The best order of 7 unequal line charges in a linear harmonic trap

7 classical particles move on the x axis: 3 of kind A (charge q = 2, trap energy 1.5x²), 1 of kind B (charge q = 3, trap energy 1.5x²) and 3 of kind C (charge q = 4, trap energy 0.5x²). A pair at distance r adds −qq′ ln r. Find the order in the ground state, and enclose its energy E₀.

Bounds, including the cost of other orders, are rounded outwards (lower ones down, upper ones up), and the closest rival's energy down and its slack up. Percentages come from the printed bounds.

Clusters first. Write each trap energy as kx²/2. The k total 15, so Lagrange's identity bounds the trap energy below by Σ_pairs kk′r²/30, and each pair can be minimized alone.
pair | number | energy | best r | minimum
AA | 3 | (3/10)r² − 4 ln r | 2.582 | −1.7942
AB | 3 | (3/10)r² − 6 ln r | 3.162 | −3.9078
AC | 9 | (1/10)r² − 8 ln r | 6.325 | −10.7555
BC | 3 | (1/10)r² − 12 ln r | 7.746 | −18.5661
CC | 3 | (1/30)r² − 16 ln r | 15.492 | −35.8451
So E₀ ≥ −277.14. The sum of a triple's three such pair energies has the minimum (certified as below) AAA −3.996 (×1), AAB −8.223 (×3), AAC −22.730 (×9), BAC −32.968 (×9), CAC −57.030 (×9), CBC −72.977 (×3), CCC −101.990 (×1). Each pair lies in 5 triples, and dividing the total by 5 gives E₀ ≥ −272.83. The 35 clusters of 4, divided by 10, give −265.69. The 21 clusters of 5, divided by 10, give −258.38.

In a fixed order each pair energy is convex in x′ − x, so it lies above its tangent at trial positions, a constant force qq′/r. The particles then decouple. With G the net force on one from the others, minimizing kx²/2 − Gx gives E ≥ E_trial − Σ (kx − G)²/(2k) for that whole order. Take CBAAACC at −7.7, −2.6, −0.9, 0.2, 1.4, 4.7, 8.8. For each later particle, a row gives the distance, the pair energy and the force on that particle.
C₁ | 5.1, −19.5509, 2.353 | 6.8, −15.3354, 1.176 | 7.9, −16.5349, 1.013 | 9.1, −17.6662, 0.879 | 12.4, −40.2831, 1.29 | 16.5, −44.8538, 0.97
B₂ | 1.7, −3.1838, 3.529 | 2.8, −6.1777, 2.143 | 4, −8.3178, 1.5 | 7.3, −23.8545, 1.644 | 11.4, −29.2034, 1.053
A₃ | 1.1, −0.3812, 3.636 | 2.3, −3.3316, 1.739 | 5.6, −13.7821, 1.429 | 9.7, −18.177, 0.825
A₄ | 1.2, −0.7293, 3.333 | 4.5, −12.0326, 1.778 | 8.6, −17.2141, 0.93
A₅ | 3.3, −9.5514, 2.424 | 7.4, −16.0118, 1.081
C₆ | 4.1, −22.5758, 3.902
particle | G | kx | slack
C₁ | −7.681 | −7.7 | 0.00018
B₂ | −7.516 | −7.8 | 0.013
A₃ | −2.924 | −2.7 | 0.0084
A₄ | 0.751 | 0.6 | 0.0038
A₅ | 3.946 | 4.2 | 0.011
C₆ | 4.663 | 4.7 | 0.00068
C₇ | 8.761 | 8.8 | 0.00076
The rows' pair energies sum to −154.2243 − 70.7372 − 35.6719 − 29.976 − 25.5632 − 22.5758, and the trap adds 93.7650. The minimum for CBAAACC is therefore in [−245.022, −244.983].

trial for CBAAACC | lower | upper | gap/(Σ_pairs qq′)
equal spacing 2.7 from −7.6, matched to the equilibrium | −279 | −211 | 37%
equilibrium rounded to 0.1 | −245.022 | −244.983 | 0.021%
equilibrium rounded to 0.01 | −244.99593 | −244.99547 | 0.00025%
equilibrium rounded to 0.001 | −244.995626 | −244.995614 | 6.5×10⁻⁶%
Here Σ_pairs qq′ = 186. Measured from the final upper bound, the cluster bounds leave 17%, 15%, 11% and 7.2%.

The closest rival, CAAABCC, taken at −7.5, −2.3, −1.1, 0, 1.4, 4.9, 8.9, has the unbalanced forces 0.031, −0.081, −0.286, −0.375, 0.427, −0.104, 0.089, so it can't go below its energy less its slack, −242.285 − 0.079 = −242.364. Certifying all 70 orders (up to reflection) at their equilibria, in interval arithmetic, took 0.1 s. The table has the lowest 14 and the highest two.
rank | order | spacings | E, at least
1 | CBAAACC | 5.12, 1.65, 1.12, 1.17, 3.31, 4.10 | −244.995618
2 | CAAABCC | 5.16, 1.18, 1.10, 1.47, 3.45, 4.05 | −242.31
3 | CABAACC | 5.14, 1.31, 1.39, 1.17, 3.32, 4.09 | −242.05
4 | CAABACC | 5.16, 1.18, 1.30, 1.36, 3.33, 4.07 | −241.23
5 | CACAABC | 5.04, 1.18, 1.85, 1.12, 1.65, 5.15 | −227.54
6 | CAAACBC | 5.21, 1.17, 1.09, 1.78, 1.71, 5.02 | −225.85
7 | CABACAC | 5.18, 1.28, 1.40, 1.87, 1.17, 5.05 | −224.32
8 | CAABCAC | 5.21, 1.16, 1.27, 2.10, 1.16, 5.04 | −223.19
9 | CAACABC | 5.20, 1.13, 1.37, 1.47, 1.63, 5.13 | −222.71
10 | CAACBAC | 5.20, 1.13, 1.36, 1.77, 1.24, 5.18 | −219.24
11 | BCAAACC | 1.52, 2.28, 1.13, 1.16, 3.39, 4.08 | −214.54
12 | ACAABCC | 0.97, 2.27, 1.14, 1.49, 3.51, 4.02 | −210.33
13 | BAAACCC | 1.79, 1.10, 1.11, 2.22, 3.24, 3.85 | −209.77
14 | ACBAACC | 0.95, 2.42, 1.40, 1.17, 3.40, 4.07 | −209.52
69 | AACCCAB | 0.98, 0.97, 2.09, 2.15, 1.06, 1.61 | −127.62
70 | AACCCBA | 0.98, 0.96, 2.09, 2.17, 1.38, 1.03 | −121.90
The first equilibrium's energy is at most −244.995617. So −244.995618 ≤ E₀ ≤ −244.995617, and the ground state is CBAAACC. Any inequivalent order costs at least 2.6 more, about 1.4% of Σ_pairs qq′.